Four-photon Rabi model with a Stark term and a Kerr term: lowest level of a sector

A doublet (σz = ±1, σ₊ = σ₋† = |↑⟩⟨↓|) couples to an untruncated oscillator a. In units of a's quantum,
H = a†a + 0.25σz + 0.5σz a†a + 0.2a†²a² + 0.05(a⁴ + a†⁴)(σ₊ + σ₋).
Enclose the lowest energy E among the states that H connects to |0,↓⟩ (no quanta).

Bounds are rounded outwards (lower ones down, upper ones up). Gaps, misses and percentage errors come from the printed numbers.

a⁴σ₊ annihilates |0,↓⟩, and a†⁴σ₊ and a†⁴σ₋ alternately generate |0,↓⟩, |4,↑⟩, |8,↓⟩, |12,↑⟩, |16,↓⟩, …. In this chain d(n) = ⟨n|H|n⟩ and β(n) = ⟨n−1|H|n⟩², counting sites from 0.
|8j,↓⟩: d(2j) = 8j − 0.25 − 0.5(8j) + 0.2(8j)(8j−1) = 12.8j² + 2.4j − 0.25, β(2j) = 0.0025(8j)(8j−1)(8j−2)(8j−3).
|8j+4,↑⟩: d(2j+1) = (8j+4) + 0.25 + 0.5(8j+4) + 0.2(8j+4)(8j+3) = 12.8j² + 23.2j + 8.65, β(2j+1) = 0.0025(8j+4)(8j+3)(8j+2)(8j+1).
Thus d = −0.25, 8.65, 14.95, 44.65, 55.75, 106.25, 122.15, 193.45, … and β = 0, 0.06, 4.2, 29.7, 109.2, 290.7, 637.56, 1228.5, ….

For any weight q > 0, a link can lower the energy by at most qψ(n)² + (β/q)ψ(n−1)², by a completed square. So H ≥ diag R, with R(n) = d(n) − q(n) − β(n+1)/q(n+1) and q(0) = 0. The weights q(2j) = 0.125(8j)(8j−1) and q(2j+1) = 0.125(8j+4)(8j+3) give
R(2j) = 12.8j² + 2.4j − 0.25 − 0.125(8j)(8j−1) − 0.02(8j+2)(8j+1) = 3.52j² + 2.92j − 0.29,
R(2j+1) = 12.8j² + 23.2j + 8.65 − 0.125(8j+4)(8j+3) − 0.02(8j+6)(8j+5) = 3.52j² + 14.44j + 6.55.
So R = −0.29, 6.55, 6.15, 24.51, 19.63, … and E ≥ R(0) = −0.29.

Now keep sites 0 to 3 exact. Beyond site 3, R(n) ≥ R(4) = 19.63 ≥ x = −0.2571, so there the pivots of H − x, eliminated inwards by p(n) = d(n) − x − β(n+1)/p(n+1), are at least q(n). From q(4) = 30, rounding down:
p(3): 44.9071 − 109.2/30 → 41.2671
p(2): 15.2071 − 29.7/41.2671 → 14.4873
p(1): 8.9071 − 4.2/14.4873 → 8.6171
p(0): 0.0071 − 0.06/8.6171 → 0.0001
All are positive, so E ≥ −0.2571. The state ψ = (200, −6, 1) has Σψ² = 40037 and Σdψ² = −10000 + 311.4 + 14.95 = −9673.65, and the links subtract 2(1200√0.06 + 6√4.2) ≥ 612.4, so ⟨H⟩ ≤ (−9673.65 − 612.4)/40037 ≤ −0.2569.

The coupling lowers the level by S = d(0) − E ≈ 0.00696. Each row is a separate certificate, whose pivots keep more digits than the worked ones.
last site kept | lower (pivots) | upper (chain cut there) | gap/S | time
1 | −0.25723 | −0.25673 | 0.072 | 4 ms
2 | −0.256982 | −0.256951 | 0.0045 | 4 ms
3 | −0.25696294 | −0.25696199 | 1.4e-4 | 4 ms
4 | −0.256962544 | −0.256962480 | 9.2e-6 | 5 ms

The bound −0.29 misses by 475% of S, of which 17% is ⟨R⟩ − R(0) and 83% the dropped squares. Uncertified, ⟨a†a⟩ ≈ 0.00336 and ⟨σz⟩ ≈ −0.998.

Second-order perturbation theory about site 0 gives −0.25 − 0.06/8.9 ≈ −0.256742, which is too high by 3.2% of S. Fourth order adds (0.06/8.9²)(0.06/8.9 − 4.2/15.2) ≈ −0.000204, and the sum, −0.256946, is too high by 0.24% of S. Without the odd links (rotating-wave approximation) the lowest level is the unpaired |0,↓⟩, at −0.25, which is too high by 100% of S.

With the couplings scaled by λ, new round weights, and the miss and S taken from each row's upper bound:
λ | bound from the least R | E | its miss/S
0.25 | −0.252500 | [−0.250423, −0.250422] | 492%
0.5 | −0.26000 | [−0.25170, −0.25169] | 492%
1.5 | −0.3250 | [−0.2665, −0.2664] | 357%
2 | −0.4500 | [−0.2820, −0.2819] | 527%